From DQG towards DQG+T1+T2, one inequality at a time: formaldazine (H₂CNNCH₂), (8e, 8o)

The model geometry is C2, with these bond lengths in Å: C1–N1, C2–N2 1.26; N1–N2 1.27; C1–H1, C2–H3 1.09; C1–H2, C2–H4 1.08. Angles: N2–N1–C1 132°, H1–C1–N1 124°, H2–C1–N1 118°. Dihedrals: C2–N2–N1–C1 102°, N2–N1–C1–H1 −10°, H2–C1–N1–N2 169°. H is the Coulomb Hamiltonian of 8 electrons in the 8 natural orbitals of a ¹A CASSCF/cc-pVDZ solution, with 11 inner orbitals (6 a, 5 b) kept full. This finite model is defined by its integrals in double precision, and its lower bounds say nothing about the continuum.

Orbitals (C2 labels; main atomic weights):
1 (b): σ(C1–H2, C2–H4); H2/H4 1s 43%, C 2p 39%
2 (a): σ(C1–H2, C2–H4); H2/H4 1s 45%, C 2p 39%
3 (a): π(C–N); C 2p 49%, N 2p 49%
4 (b): π(C–N); C 2p 50%, N 2p 48%
5 (a): π*(C–N, N–N); C 2p 51%, N 2p 48%
6 (b): π*(C–N, N–N); C 2p 50%, N 2p 49%
7 (b): σ*(C1–H2, C2–H4); H2/H4 1s 54%, C 2p 23%
8 (a): σ*(C1–H2, C2–H4); H2/H4 1s 53%, C 2p 23%

The determinant Φ with occupations |22220000⟩ lies at −186.8774 hartree. E is H's lowest singlet eigenvalue, in millihartree (mEh) from there, and −E will be called the correlation energy. Starting from the DQG lower bound, how much does each short violated inequality of type T1 or T2 buy?

Energy bounds are rounded outwards (lower ones down, upper ones up). The gaps and percentages that follow come from the printed numbers.

⟨H⟩ is linear in the one- and two-electron density matrices (the moments), so its minimum under conditions that every state obeys is a lower bound, here certified in interval arithmetic. The minimizing moments are called the optimum. With annihilators a, occupations n = a†a and their total N, ⟨B†B⟩ ≥ 0 for any linear combination B of monomials aa (D), a†a† (Q) or a†a (G). For aaa (T1) or a†aa (T2), the three-electron terms cancel in ⟨B†B + BB†⟩ ≥ 0. The moments are spin-invariant, and obey the sum rules ⟨X(N − 8)⟩ = ⟨XS_z⟩ = 0 for X = 1 or a†a.

Full CI (900 ¹A functions) gives a state Ψ with the leading weights |22220000⟩ 0.899, |22111100⟩ 0.039, |22200200⟩ 0.012, |22022000⟩ 0.012, |22202000⟩ 0.0085, |22020200⟩ 0.0076 and occupations 1.982, 1.981, 1.915, 1.913, 0.087, 0.086, 0.018, 0.018. Ψ proves E ≤ −101.4660 and is numerically exact, so a lower bound's gap to that is its own slack. DQG gives E ≥ −106.06, a gap of 4.5% of the correlation energy, and DQG+T1+T2 gives E ≥ −101.5398 (0.073%, in 10 s). Each step below finds a few monomials that expose a violation in the last optimum, imposes the condition on all their combinations (a small block of its matrix), and minimizes again. Progress is given as a share of the way from DQG to DQG+T1+T2. Moments are uncertified, and those of the DQG optimum include the occupations 1.980, 1.980, 1.912, 1.910, 0.090, 0.088, 0.020, 0.020.

Step 1. The optimum violates T2 on orbitals 3, 4 [π(C–N)] and 5, 6 [π*(C–N, N–N)]. Take B₁ = a†₅↓a₆↑a₃↓ and B₂ = a†₆↓a₆↑a₄↓ (braces are anticommutators).
rounded mean of | Ψ | DQG
{B₁†, B₁} = n₃↓(1−n₅↓)n₆↑ + (1−n₃↓)n₅↓(1−n₆↑) = n₅↓ − n₃↓n₅↓ + n₃↓n₆↑ − n₅↓n₆↑ | 0.0256 | 0.0340
{B₂†, B₂} = n₄↓n₆↑(1−n₆↓) + (1−n₄↓)(1−n₆↑)n₆↓ | 0.0233 | 0.0180
{B₁†, B₂} = −[n₆↑ + (1−n₆↑)]a†₃↓a†₆↓a₅↓a₄↓ = −a†₃↓a†₆↓a₅↓a₄↓ | −0.0232 | −0.0264
In the last column the cross term's size exceeds the Cauchy–Schwarz limit √(0.0340×0.0180) = 0.0247. For B = 2B₁ + 3B₂, ⟨B†B + BB†⟩ = 4×0.0340 + 9×0.0180 − 12×0.0264 = −0.0188, against 0.0337 in Ψ. Then E ≥ −106.04, up by 0.02, and 0.4% of the way.

Step 2. The optimum violates T1 on orbitals 3 [π(C–N)] and 5, 6 [π*(C–N, N–N)]. Take B₁ = a₆↓a₆↑a₃↑ and B₂ = a₅↓a₅↑a₃↑.
rounded mean of | Ψ | after step 1
{B₁†, B₁} = n₃↑n₆↑n₆↓ + (1−n₃↑)(1−n₆↑)(1−n₆↓) = 1 − n₃↑ − n₆↑ − n₆↓ + n₃↑n₆↑ + n₃↑n₆↓ + n₆↑n₆↓ | 0.0247 | 0.0322
{B₂†, B₂} = n₃↑n₅↑n₅↓ + (1−n₃↑)(1−n₅↑)(1−n₅↓) | 0.0170 | 0.0135
{B₁†, B₂} = [n₃↑ + (1−n₃↑)]a†₆↑a†₆↓a₅↓a₅↑ = a†₆↑a†₆↓a₅↓a₅↑ | 0.0199 | 0.0227
In the last column the cross term's size exceeds the Cauchy–Schwarz limit √(0.0322×0.0135) = 0.0208. For B = 2B₁ − 3B₂, ⟨B†B + BB†⟩ = 4×0.0322 + 9×0.0135 − 12×0.0227 = −0.0221, against 0.0130 in Ψ. Then E ≥ −106.03, up by 0.01, and 0.7% of the way.

Step 3. The optimum violates T2 on orbitals 3, 4 [π(C–N)] and 5, 6 [π*(C–N, N–N)]. Take B₁ = a†₆↓a₅↑a₄↓ and B₂ = a†₅↓a₅↑a₃↓.
rounded mean of | Ψ | after step 2
{B₁†, B₁} = n₄↓n₅↑(1−n₆↓) + (1−n₄↓)(1−n₅↑)n₆↓ = n₆↓ + n₄↓n₅↑ − n₄↓n₆↓ − n₅↑n₆↓ | 0.0256 | 0.0314
{B₂†, B₂} = n₃↓n₅↑(1−n₅↓) + (1−n₃↓)(1−n₅↑)n₅↓ | 0.0233 | 0.0192
{B₁†, B₂} = −[n₅↑ + (1−n₅↑)]a†₄↓a†₅↓a₆↓a₃↓ = −a†₄↓a†₅↓a₆↓a₃↓ | −0.0232 | −0.0258
In the last column the cross term's size exceeds the Cauchy–Schwarz limit √(0.0314×0.0192) = 0.0246. For B = 2B₁ + 3B₂, ⟨B†B + BB†⟩ = 4×0.0314 + 9×0.0192 − 12×0.0258 = −0.0112, against 0.0337 in Ψ. Then E ≥ −106.02, up by 0.01, and 0.9% of the way.

Step 4. The optimum violates T1 on orbitals 4 [π(C–N)] and 5, 6 [π*(C–N, N–N)]. Take B₁ = a₅↓a₅↑a₄↑ and B₂ = a₆↓a₆↑a₄↑.
rounded mean of | Ψ | after step 3
{B₁†, B₁} = n₄↑n₅↑n₅↓ + (1−n₄↑)(1−n₅↑)(1−n₅↓) = 1 − n₄↑ − n₅↑ − n₅↓ + n₄↑n₅↑ + n₄↑n₅↓ + n₅↑n₅↓ | 0.0247 | 0.0305
{B₂†, B₂} = n₄↑n₆↑n₆↓ + (1−n₄↑)(1−n₆↑)(1−n₆↓) | 0.0171 | 0.0147
{B₁†, B₂} = [n₄↑ + (1−n₄↑)]a†₅↑a†₅↓a₆↓a₆↑ = a†₅↑a†₅↓a₆↓a₆↑ | 0.0199 | 0.0222
In the last column the cross term's size exceeds the Cauchy–Schwarz limit √(0.0305×0.0147) = 0.0212. For B = 2B₁ − 3B₂, ⟨B†B + BB†⟩ = 4×0.0305 + 9×0.0147 − 12×0.0222 = −0.0121, against 0.0139 in Ψ. Then E ≥ −106.01, up by 0.01, and 1.1% of the way.

Step 5. The optimum violates T1 on orbitals 1, 2 [σ(C1–H2, C2–H4)], 5 [π*(C–N, N–N)] and 7, 8 [σ*(C1–H2, C2–H4)]. Take B₁ = a₈↑a₅↑a₂↓ and B₂ = a₇↑a₅↑a₁↓.
rounded mean of | Ψ | after step 4
{B₁†, B₁} = n₂↓n₅↑n₈↑ + (1−n₂↓)(1−n₅↑)(1−n₈↑) = 1 − n₂↓ − n₅↑ − n₈↑ + n₂↓n₅↑ + n₂↓n₈↑ + n₅↑n₈↑ | 0.0047 | 0.0067
{B₂†, B₂} = n₁↓n₅↑n₇↑ + (1−n₁↓)(1−n₅↑)(1−n₇↑) | 0.0046 | 0.0010
{B₁†, B₂} = [n₅↑ + (1−n₅↑)]a†₂↓a†₈↑a₇↑a₁↓ = a†₂↓a†₈↑a₇↑a₁↓ | 0.0042 | 0.0040
In the last column the cross term's size exceeds the Cauchy–Schwarz limit √(0.0067×0.0010) = 0.0026. For B = B₁ − 2B₂, ⟨B†B + BB†⟩ = 0.0067 + 4×0.0010 − 4×0.0040 = −0.0053, against 0.0063 in Ψ. Then E ≥ −106.01, with no visible gain.

Step 6. The optimum violates T1 on orbitals 3, 4 [π(C–N)] and 5, 6 [π*(C–N, N–N)]. Take B₁ = a₆↑a₃↓a₃↑ and B₂ = a₅↑a₄↑a₃↓.
rounded mean of | Ψ | after step 5
{B₁†, B₁} = n₃↑n₃↓n₆↑ + (1−n₃↑)(1−n₃↓)(1−n₆↑) = 1 − n₃↑ − n₃↓ − n₆↑ + n₃↑n₃↓ + n₃↑n₆↑ + n₃↓n₆↑ | 0.02479 | 0.03023
{B₂†, B₂} = n₃↓n₄↑n₅↑ + (1−n₃↓)(1−n₄↑)(1−n₅↑) | 0.02249 | 0.02131
{B₁†, B₂} = −[n₃↓ + (1−n₃↓)]a†₃↑a†₆↑a₅↑a₄↑ = −a†₃↑a†₆↑a₅↑a₄↑ | −0.02323 | −0.02588
In the last column the cross term's size exceeds the Cauchy–Schwarz limit √(0.03023×0.02131) = 0.02538. For B = 3B₁ + 4B₂, ⟨B†B + BB†⟩ = 9×0.03023 + 16×0.02131 − 24×0.02588 = −0.00809, against 0.02543 in Ψ. Then E ≥ −105.99, up by 0.02, and 1.5% of the way.

Step 7. The optimum violates T2 on orbitals 3, 4 [π(C–N)] and 5, 6 [π*(C–N, N–N)]. Take B₁ = a†₃↓a₅↑a₄↑ and B₂ = a†₃↓a₆↑a₃↑.
rounded mean of | Ψ | after step 6
{B₁†, B₁} = (1−n₃↓)n₄↑n₅↑ + n₃↓(1−n₄↑)(1−n₅↑) = n₃↓ − n₃↓n₄↑ − n₃↓n₅↑ + n₄↑n₅↑ | 0.0250 | 0.0299
{B₂†, B₂} = n₃↑(1−n₃↓)n₆↑ + (1−n₃↑)n₃↓(1−n₆↑) | 0.0227 | 0.0213
{B₁†, B₂} = [(1−n₃↓) + n₃↓]a†₄↑a†₅↑a₆↑a₃↑ = a†₄↑a†₅↑a₆↑a₃↑ | 0.0232 | 0.0258
In the last column the cross term's size exceeds the Cauchy–Schwarz limit √(0.0299×0.0213) = 0.0252. For B = 3B₁ − 4B₂, ⟨B†B + BB†⟩ = 9×0.0299 + 16×0.0213 − 24×0.0258 = −0.0093, against 0.0314 in Ψ. Then E ≥ −105.96, up by 0.03, and 2.2% of the way.

Step 8. The optimum violates T2 on orbitals 5, 6 [π*(C–N, N–N)] and 7, 8 [σ*(C1–H2, C2–H4)]. Take B₁ = a†₈↓a₇↑a₆↑ and B₂ = a†₆↓a₆↑a₅↑.
rounded mean of | Ψ | after step 7
{B₁†, B₁} = n₆↑n₇↑(1−n₈↓) + (1−n₆↑)(1−n₇↑)n₈↓ = n₈↓ + n₆↑n₇↑ − n₆↑n₈↓ − n₇↑n₈↓ | 0.0045 | 0.0021
{B₂†, B₂} = n₅↑n₆↑(1−n₆↓) + (1−n₅↑)(1−n₆↑)n₆↓ | 0.0012 | 0.0001
{B₁†, B₂} = −[n₆↑ + (1−n₆↑)]a†₆↓a†₇↑a₈↓a₅↑ = −a†₆↓a†₇↑a₈↓a₅↑ | 0.0005 | 0.0014
In the last column the cross term's size exceeds the Cauchy–Schwarz limit √(0.0021×0.0001) = 0.0005. For B = B₁ − 2B₂, ⟨B†B + BB†⟩ = 0.0021 + 4×0.0001 − 4×0.0014 = −0.0031, against 0.0073 in Ψ. Then E ≥ −105.96, with no visible gain.

Some later steps, taken in the same way:
step | type | the block's lowest eigenvalue | E ≥ | of the way | gap over −E
10 | T2 | −0.00056 | −105.96 | 2.2% | 4.4%
15 | T2 | −0.0011 | −105.94 | 2.7% | 4.4%
20 | T2 | −0.00063 | −105.90 | 3.5% | 4.4%
30 | T2 | −0.00034 | −105.85 | 4.6% | 4.3%
40 | T1 | −0.00033 | −105.81 | 5.5% | 4.3%

At step 10, withdrawing the block of step 1, 2, 3, 4, 5, 6, 7 or 8 would cost under 0.01, under 0.01, under 0.01, under 0.01, under 0.01, 0.04, 0.03 or under 0.01 mEh. After step 40, the whole matrices still have an eigenvalue of −0.0030 in T1 and −0.0051 in T2.